Interstitial ordering on the tetragonal lattice of chains, with V₁, V₂ and W

The infinite tetragonal lattice of chains consists of the integer points (x, y, z), with metric R² = 3x² + 3y² + z². Each site has an occupation n = 0 or 1, and H = Σ V nᵢnⱼ + Σ W nᵢnⱼnₖ, counting each pair once, with couplings labelled by symmetry class. The particles model guest atoms in the parallel tunnels of a framework, ignoring any lower symmetry of the host. W acts on every image of the straight row (0,0,0), (0,0,1), (0,0,2) (1 per site).

class | R² | example | pairs per site
1 | 1 | (0,0,0) to (0,0,1) | 1
2 | 3 | (0,0,0) to (1,0,0) | 2

Bound the least energy per site E₀ at each filling θ from 0 to 1, for (V₁, V₂, W) = (5, 2, 1), (10, −4, 1), (5, 1, −1), (3, −1, −1) and (−4, 1, 1).

With spatial averages θ = ⟨n⟩, P = ⟨nᵢnⱼ⟩ and T = ⟨nᵢnⱼnₖ⟩, the energy per site is E = V₁P₁ + 2V₂P₂ + WT. An inequality that holds in every state of a small cluster can be averaged over all the cluster's symmetry images. That makes it a linear constraint on these moments in any configuration, periodic or not. Below, a, b, c, … are the values on a cluster's sites, in order, and brackets give the classes of their pairs. Coexisting domains of two structures attain the chord between their points (θ, E). Kanamori's method proves a chord to be E₀ by writing E minus the chord as a sum of nonnegative terms.

For (5, 2, 1), E = 5P₁ + 4P₂ + T. A search of periodic cells suggests these structures, with moments (θ, P₁, P₂, T):
I: the empty lattice; (0, 0, 0, 0); E = 0
II: particles only where x + y + z ≡ 0 mod 2 (2-site cell); (1/2, 0, 0, 0); E = 0
III: vacancies only where x + y − z ≡ 0 mod 3 (3-site cell); (2/3, 1/3, 1/3, 0); E = 3
IV: the full lattice; (1, 1, 1, 1); E = 10

Chord I–II is exact, as E = 5P₁ + 4P₂ + T ≥ 0.
On the pair a (0,0,0), b (1,0,0) [in class 2], L₁ = ⟨(1−a)(1−b)⟩ = 1 − 2θ + P₂ ≥ 0.
On (0,0,0), (0,0,1) [in class 1], L₂ = ⟨(1−a)(1−b)⟩ = 1 − 2θ + P₁ ≥ 0.
Chord II–III is exact, as E − (18θ − 9) = 4L₁ + 5L₂ + T ≥ 0.
On the straight row a (0,0,0), b (0,0,1), c (0,0,2) [ab, bc in class 1; abc in T], L₃ = ⟨b(1−a)(1−c)⟩ = θ − 2P₁ + T ≥ 0.
Chord III–IV is exact, as E − (21θ − 11) = 4L₁ + 7L₂ + L₃ ≥ 0.

So at chemical potential μ the ground state has θ = 1/2 for 0 < μ < 18 and θ = 2/3 for 18 < μ < 21. A linear program at fixed θ also bounds E₀, starting from the range that the one-site moment leaves each term alone (Fréchet's inequalities). At the θ of II and III these already give E₀ ≥ 0 and 3, which they attain. The L add nothing there.

For (10, −4, 1), E = 10P₁ − 8P₂ + T. The candidates are:
I: θ = 0, E = 0
V: particles only where z ≡ 0 mod 2 (2-site cell); (1/2, 0, 1/2, 0); E = −4
VI: vacancies only where z ≡ 0 mod 3 (3-site cell); (2/3, 1/3, 2/3, 0); E = −2
IV: θ = 1, E = 3

On the sites of L₁, L₄ = ⟨b(1−a)⟩ = θ − P₂ ≥ 0.
Chord I–V is exact, as E + 8θ = 8L₄ + 10P₁ + T ≥ 0.
Chord V–VI is exact, as E − (12θ − 10) = 10L₂ + 8L₄ + T ≥ 0.
Chord VI–IV is exact, as E − (15θ − 12) = 12L₂ + L₃ + 8L₄ ≥ 0.
So θ = 1/2 for −8 < μ < 12 and θ = 2/3 for 12 < μ < 15.

For (5, 1, −1), E = 5P₁ + 2P₂ − T. The candidates are:
I: θ = 0, E = 0
II: θ = 1/2, E = 0
IV: θ = 1, E = 6

On the sites of L₃, ⟨ab(1−c) + bc(1−a)⟩ = 2P₁ − 2T, so L₅ = P₁ − T ≥ 0.
Chord I–II is exact, as E = L₅ + 4P₁ + 2P₂ ≥ 0.
Chord II–IV is exact, as E − (12θ − 6) = 2L₁ + 4L₂ + L₅ ≥ 0.
So θ = 1/2 for 0 < μ < 12. At θ = 1/2 the linear program's bound, with Fréchet's inequalities always kept, drops from 0 to −1/2 without L₅. No other single L matters there.

For (3, −1, −1), E = 3P₁ − 2P₂ − T. The candidates are:
I: θ = 0, E = 0
V: θ = 1/2, E = −1
IV: θ = 1, E = 0

Chord I–V is exact, as E + 2θ = 2L₄ + L₅ + 2P₁ ≥ 0.
Chord V–IV is exact, as E − (2θ − 2) = 2L₂ + 2L₄ + L₅ ≥ 0.
So θ = 1/2 for −2 < μ < 2. At θ = 1/2 the linear program's bound drops from −1 to −3/2 without L₅. No other single L matters there.

For (−4, 1, 1), E = −4P₁ + 2P₂ + T. The candidates are:
I: θ = 0, E = 0
VII: particles only where x + y ≡ 0 mod 2 (2-site cell); (1/2, 1/2, 0, 1/2); E = −3/2
IV: θ = 1, E = −1

Chord I–VII is exact, as E + 3θ = 3L₃ + 2L₅ + 2P₂ ≥ 0.
Chord VII–IV is exact, as E − (θ − 2) = 2L₁ + 3L₃ + 2L₅ ≥ 0.
So θ = 1/2 for −3 < μ < 1. At θ = 1/2 the linear program's bound drops from −3/2 to −2 without L₃. No other single L matters there.

The searches whose results were kept took 0.6 s.